The binding threshold of a well with an algebraic tail in three dimensions

(a) A particle in three dimensions has H = −∇² + V with V = gP and P = 1/(1 + r²)³ − 2/(1 + r²)⁴ (ħ²/2m = 1). Enclose the coupling g* > 0 above which it has a negative level with angular momentum ℓ = 1.
(b) As in (a), with ℓ = 3.

Bounds are rounded outwards (lower ones down, upper ones up). Gaps and percentages come from the rounded numbers as printed.

(a) Writing ψ = rYf(r), with Y a spherical harmonic, makes f a radial function in 5 dimensions, with ∇²f = f″ + 4f′/r and weight r⁴. Put y = 1/(1 + r²) ∈ (0, 1], so that y′ = −2ry², r² = 1/y − 1 and P = y³ − 2y⁴. For real W(r), integrating ‖f′ + Wf‖² by parts gives H = A†A + U, with A = d/dr + W and U = V + div W − W², where div W = W′ + 4W/r. As A†A ≥ 0, H ≥ inf U, and a number lies under U if the difference can be written with no negative term. If U ≥ 0 at some g, nothing binds there or at any smaller g.

At g = 57, W = r(y + 21y²/2) has
  div W = 3y + 25y²/2 + 42y³ and W² = y + 20y² + 357y³/4 − 441y⁴/4
  U = 2y − 15y²/2 + 39y³/4 − 15y⁴/4 = y(y − 2/3)²(17/4 − 15y/4) + (1/2)y(y − 1/6)² + 7y/72 ≥ 0
so g* ≥ 57.

Take f = φ = y⁴. Averaging over the normalized φ², ⟨yⁿ⁺¹⟩/⟨yⁿ⟩ = (2n + 11)/(2(n + 8)), so ⟨y⟩ = 11/16, ⟨y²⟩ = 143/288, ⟨y³⟩ = 143/384 and ⟨y⁴⟩ = 221/768. Then
  kinetic = ⟨64y − 64y²⟩ = 44 − 286/9 = 110/9
  potential/g = ⟨y³ − 2y⁴⟩ = 143/384 − 221/384 = −13/64
so it binds once g > (110/9)/(13/64) = 7040/117, and g* ≤ 7040/117 < 60.2.

So 57.0 ≤ g* ≤ 60.2, a gap of 5.5% of g* itself. Numerically (uncertified) g* ≈ 58.26. On the same scale the lower bound misses it by 2.2%, and the upper by 3.3%.

(b) Writing ψ = r³Yf(r), with Y a spherical harmonic, makes f a radial function in 9 dimensions, with ∇²f = f″ + 8f′/r and weight r⁸. For real W(r), integrating ‖f′ + Wf‖² by parts gives H = A†A + U, with A = d/dr + W and U = V + div W − W², where div W = W′ + 8W/r.

At g = 217, W = r(3y + 22y²) has
  div W = 21y + 116y² + 88y³ and W² = 9y + 123y² + 352y³ − 484y⁴
  U = 12y − 7y² − 47y³ + 50y⁴ = y(y − 2/3)²(59/3 + 50y) + y(88/27 − 3y) ≥ 0
so g* ≥ 217.

Take f = φ = y¹⁰. Averaging over the normalized φ², ⟨yⁿ⁺¹⟩/⟨yⁿ⟩ = (2n + 31)/(2(n + 20)), so ⟨y⟩ = 31/40, ⟨y²⟩ = 341/560, ⟨y³⟩ = 31/64 and ⟨y⁴⟩ = 1147/2944. Then
  kinetic = ⟨400y − 400y²⟩ = 310 − 1705/7 = 465/7
  potential/g = ⟨y³ − 2y⁴⟩ = 31/64 − 1147/1472 = −217/736
so it binds once g > (465/7)/(217/736) = 11040/49, and g* ≤ 11040/49 < 225.4.

So 217.0 ≤ g* ≤ 225.4, a gap of 3.8% of g* itself. Numerically (uncertified) g* ≈ 223.36. On the same scale the lower bound misses it by 2.8%, and the upper by 0.91%.